How low can the lattice energy of rigid-ion K₂CaF₄ be, over all crystal structures?

Ions are modelled as classical hard spheres with central point charges: K⁺ of radius 1.4 Å, Ca²⁺ of radius 1 Å and F⁻ of radius 1.35 Å. Two ions that don't overlap have the energy Z_i Z_j/r, with r in Å, so the unit is e²/(4πε₀ Å), about 14.4 eV. The radii only define a model, which needn't reproduce a real compound. Bound E₀, the infimum of the Ewald energy per formula unit over all periodic arrangements with the composition K₂CaF₄, at any density and with any cell.

Bounds are rounded outwards (lower ones down, upper ones up), and the separate crystals' energies up. Gaps come from the printed bounds, as does the final percentage saved, which is rounded up.

Onsager spreads each charge over its ion's surface. By Newton's theorem no pair energy changes, and the total with the self-energies Z²/(2R) is a nonnegative field energy. So E₀ ≥ −(2/1.4 + 4/1 + 4/1.35)/2 ≈ −(1.4286 + 4 + 2.963)/2 ≥ −4.196. Shells of like sign may overlap, since that only lowers their repulsion. So the cations' shells can grow by δ if the anions' shrink by δ. The best δ solves 2/(1.4 + δ)² + 4/(1 + δ)² = 4/(1.35 − δ)², and δ = 0.25 gives E₀ ≥ −(2/1.65 + 4/1.25 + 4/1.1)/2 ≈ −(1.2121 + 3.2 + 3.6364)/2 ≥ −4.025.

The contact distances are K–K 2.8, K–Ca 2.4, K–F 2.75, Ca–Ca 2, Ca–F 2.35, F–F 2.7, and the radius ratios are 1.04 and 0.74. Each structure type (or its antitype) below has its free parameters tuned within a range and is shrunk until ions touch. Only the nearest shells are listed.
type | F around K | F around Ca | touching, to 0.5% | volume (Å³) | E, at most
K₂NiF₄ (c/a = 3) | 1 at 2.76, 4 at 3.04 | 6 at 2.35, 16 at 5.25–5.26 | K–F, Ca–F | 155 | −3.223
spinel | 6 at 2.75, 8 at 4.74–4.76 | 4 at 2.35, 12 at 4.54 | K–F, Ca–F | 164 | −3.163
The first is I4/mmm with a = 4.700 and c/a = 2.995, K at (0, 0, 0.363), Ca at (0, 0, 0), F at (0, 1/2, 0) and (0, 0, 0.167). Separate crystals, 2 KF (CsCl type, −0.64097 each) + CaF₂ (fluorite type, −2.14416), give −3.426, which is lower.
The K₂NiF₄ type lies 0.802 above the better smearing bound. No shells overlap in it, so all of that is field energy.

More generally, replace each pair energy by a smooth h_ij(r) that is no larger beyond contact. If the matrix of Fourier transforms ĥ_ij(k) is positive semidefinite, the sum of h over all pairs and self-pairs is a sum of squares over k, so E₀ ≥ −[2h_KK(0) + h_CaCa(0) + 4h_FF(0)]/2. A semidefinite program takes h_ij as a Gaussian-smoothed pair energy plus a polynomial in r² times a Gaussian, and interval arithmetic verifies it. Its dual is the relaxed optimum, a set of neighbour shells (uncertified, and counted only above 0.02 neighbours) that no crystal need have. Gaps are relative to the best lattice energy found.
method | F touching K | F touching Ca | h_KK(0), h_CaCa(0), h_FF(0) | lower bound | gap | seconds (per Gaussian width)
ionic radii | – | – | 0.714, 4.000, 0.741 | −4.196 | 22% | –
shifted radii | – | – | 0.6061, 3.2000, 0.9091 | −4.025 | 17% | –
degree 3 | 5.19 | 15.8 | 0.568, 3.041, 0.817 | −3.723 | 8.7% | 0.3
degree 7 | 5.4 | 13.1 | 0.5523, 2.8905, 0.8025 | −3.603 | 5.2% | 0.5
degree 15 | 5.23 | 12.9 | 0.5495, 2.8838, 0.8022 | −3.596 | 5.0% | 1.1
degree 23 | 5.23 | 12.9 | 0.5495, 2.8838, 0.8021 | −3.596 | 5.0% | 2.3
So −3.596 ≤ E₀ ≤ −3.426.

nearest shells | relaxed optimum | K₂NiF₄ type
K around K | 0.84 at 5.57, 11.9 at 6.80 | 1 at 3.86, 4 at 4.60
Ca around K | 4.28 at 3.69, 3.14 at 5.10 | 4 at 3.84, 1 at 5.11
F around K | 5.23 at 2.75, 14.4 at 5.01 | 1 at 2.76, 4 at 3.04
Ca around Ca | 7.95 at 3.21, 7.59 at 4.63 | 4 at 4.70, 4 at 6.65
F around Ca | 12.9 at 2.35, 36.8 at 4.54 | 6 at 2.35, 16 at 5.25–5.26
F around F | 9.55 at 2.90, 16.1 at 4.39 | 6 at 3.32, 2 at 4.06
Without the hard cores between like charges, the gap grows by less than a hundredth of itself.

So forming K₂CaF₄ from the separate crystals above can save at most 5.0% of their lattice energy.